Pairing of 13 active electrons in shells of a spherical metal cluster: quasi-spin bounds

Above one frozen level, the model keeps seven levels (1p, 1d, 2s, 1f, 2p, 1g, 2d) at ε = 0, 1.3, 1.9, 2.9, 4, 4.7, 6.3 (in model units), with room for 3, 5, 1, 7, 3, 9, 5 time-reversed pairs. Of the 13 electrons, one in 1p stays unpaired (seniority 1), and its fixed energy 0 is left out. With p_j pairs in level j, and S₊ = Σ S_j₊ creating a pair in any state,
H = 2.6 p₂ + 3.8 p₃ + 5.8 p₄ + 8 p₅ + 9.4 p₆ + 12.6 p₇ − G S₊S₋, G = 1.
Bound the lowest energy E in this sector.

Bounds are rounded outwards (lower ones down, upper ones up), and the terms that go into them to the safe side. Gaps come from the printed numbers, unless stated otherwise.

Blocking leaves Ω = 2, 5, 1, 7, 3, 9, 5 places for 6 pairs. The levels are quasi-spins 1, 5/2, 1/2, 7/2, 3/2, 9/2, 5/2, with S_j₊S_j₋ = p_j(Ω_j − p_j + 1). The Fermi sea p = (2, 4, 0, 0, 0, 0, 0) gives E ≤ 10.4 − 1·(2·1 + 4·2) = 0.4. The total quasi-spin is ≤ 16, so its Casimir gives S₊S₋ ≤ 6·27 = 162 and E ≥ 10.4 − 1·162 = −151.6. The state φ that attains 162 fills each level to 3/16, and has energy (3/16)·229 − 162 ≤ −119.0.

Cauchy–Schwarz. With weights w = 0.1, 0.165, 0.042, 0.195, 0.107, 0.238, 0.153 of sum 1, S₊S₋ ≤ Σ S_j₊S_j₋/w_j, so H ≥ Σ f_j(p_j) with convex f_j:
f₁ = −(1/0.1) p(3 − p), increments −20.0, 0
f₂ = 2.6 p − (1/0.165) p(6 − p), increments −27.7, −15.6, −3.5, 8.7, 20.8
f₃ = 3.8 p − (1/0.042) p(2 − p), increments −20.0
f₄ = 5.8 p − (1/0.195) p(8 − p), increments −30.1, −19.8, −9.6, 0.7, 10.9, 21.2, 31.4
f₅ = 8 p − (1/0.107) p(4 − p), increments −20.0, −1.3, 17.3
f₆ = 9.4 p − (1/0.238) p(10 − p), increments −28.4, −20.0, −11.6, −3.2, …, 38.8
f₇ = 12.6 p − (1/0.153) p(6 − p), increments −20.1, −7.0, 6.1, 19.1, 32.2
The 6 smallest increments end at −20.0 (next: −20.0) and give p = (0, 1, 0, 1, 1, 2, 1), so E ≥ 0 − 27.71 + 0 − 30.1 − 20.04 − 48.43 − 20.08 ≥ −146.4.

Schur complement. The state φ draws 6 of 32 places without replacement, so its energy variance is (6·26/31)·[2064.76/32 − (229/32)²] ≤ 66.99. Orthogonal to φ the quasi-spin is ≤ 15, so S₊S₋ ≤ 5·26 and H ≥ 10.4 − 1·130 = −119.6. With φ's energy rounded down, the lower root of (−119.07 − E)(−119.6 − E) = 66.99 gives E ≥ −127.6.

Two-level pieces. Write H as a sum of six pieces, each with one step of the spectrum and a share of G, so that E is at least the sum of their minima. With q pairs above level k, a piece is tridiagonal in q, for two quasi-spins that Perron–Frobenius makes maximal.
k | piece | quasi-spins | q | lowest ≥
1 | 2.6 q − 0.16 S₊S₋ | 1, 15 | 4 to 6 | −11.82
2 | 1.2 q − 0.11 S₊S₋ | 7/2, 25/2 | 0 to 6 | −12.60
3 | 2 q − 0.19 S₊S₋ | 4, 12 | 0 to 6 | −22.47
4 | 2.2 q − 0.23 S₊S₋ | 15/2, 17/2 | 0 to 6 | −31.08
5 | 1.4 q − 0.13 S₊S₋ | 9, 7 | 0 to 6 | −17.95
6 | 3.2 q − 0.18 S₊S₋ | 27/2, 5/2 | 0 to 5 | −27.08
Piece 1 has diagonal (−7.2, −8.12, −8.4) and off-diagonal −0.16·(√260, √300). Shifted by 11.82, its pivots are 4.62, 2.26, 0.021 > 0.
Piece 2 has diagonal (−1.32, −3.2, −4.64, −5.64, −6.2, −6.32, −6) and off-diagonal −0.11·(√300, √720, √1104, √1320, √1260, √840). Shifted by 12.60, its pivots are 11.3, 9.08, 7.00, 5.05, 3.24, 1.57, 0.13 > 0.
Piece 6 has diagonal (−23.76, −18.4, −12.32, −5.52, 2, 10.24) and off-diagonal −0.18·(√660, √920, √864, √600, √260). Shifted by 27.08, its pivots are 3.32, 2.24, 1.45, 2.22, 20.3, 37 > 0.
Summing all six, E ≥ −123.00.

Barta. No off-diagonal element of H is positive, so E is at least the least local energy Hψ/ψ of any ψ > 0. With the amplitude Π x_j^p_j on each placement of the 6 pairs, Hψ/ψ = Σ 2ε_j p_j − G[6 + (Σ p_j/x_j)(Σ (Ω_j − p_j) x_j)]. For x = 1, 0.9083, 0.8701, 0.8147, 0.7607, 0.73, 0.6682, the five lowest of the 608 fillings p and the highest are
(0, 0, 0, 0, 0, 6, 0): 56.4 − 1·(6 + 8.21918·20.9276) ≥ −121.608
(0, 0, 0, 0, 0, 1, 5): 72.4 − 1·(6 + 8.85266·21.2366) ≥ −121.601
(0, 0, 0, 0, 1, 5, 0): 55 − 1·(6 + 8.1639·20.8969) ≥ −121.601
(0, 0, 0, 0, 2, 4, 0): 53.6 − 1·(6 + 8.10861·20.8662) ≥ −121.596
(0, 0, 0, 0, 3, 3, 0): 52.2 − 1·(6 + 8.05333·20.8355) ≥ −121.596
(2, 0, 0, 0, 0, 0, 4): 50.4 − 1·(6 + 7.98624·20.6348) ≥ −120.395
So E ≥ −121.608.

The projected BCS state (S₁₊ + 0.91 S₂₊ + 0.88 S₃₊ + 0.82 S₄₊ + 0.77 S₅₊ + 0.73 S₆₊ + 0.67 S₇₊)⁶|blocked⟩/6! has a squared norm of about 59881, the t⁶ coefficient of (1 + t)² (1 + 0.8281 t)⁵ (1 + 0.7744 t) (1 + 0.6724 t)⁷ (1 + 0.5929 t)³ (1 + 0.5329 t)⁹ (1 + 0.4489 t)⁵. It has ⟨p⟩ ≈ 0.541, 1.17, 0.221, 1.38, 0.532, 1.46, 0.697 and, from unrounded values, Σ 2ε_j⟨p_j⟩ ≤ 38.6424 and ⟨S₊S₋⟩ ≥ 159.8288, so E ≤ 38.6424 − 1·159.8288 ≤ −121.186. Barta's least and greatest local energies Hψ/ψ for a converged ψ > 0 (608 components, 40 ms) give −121.189 ≤ E ≤ −121.188, with ⟨p⟩ ≈ 0.540, 1.17, 0.219, 1.38, 0.526, 1.47, 0.695. That upper bound is a gain of 121.588 on the sea, of which this projected state misses 0.0016%.

The column G = 1 gives the gap from each lower bound above to −121.188, as a share of that gain. The other two use their own gains, and retuned, unrounded bounds.
method | G = 0.25 | G = 1 | G = 4 | time
Casimir | 170% | 25% | 5.6% | <1 ms
Cauchy–Schwarz | 43% | 21% | 17% | 0.1 s
Schur | 131% | 5.3% | 0.030% | <1 ms
two-level pieces | 32% | 1.5% | 0.077% | 0.2 s
Barta | 12% | 0.35% | 0.017% | 80 ms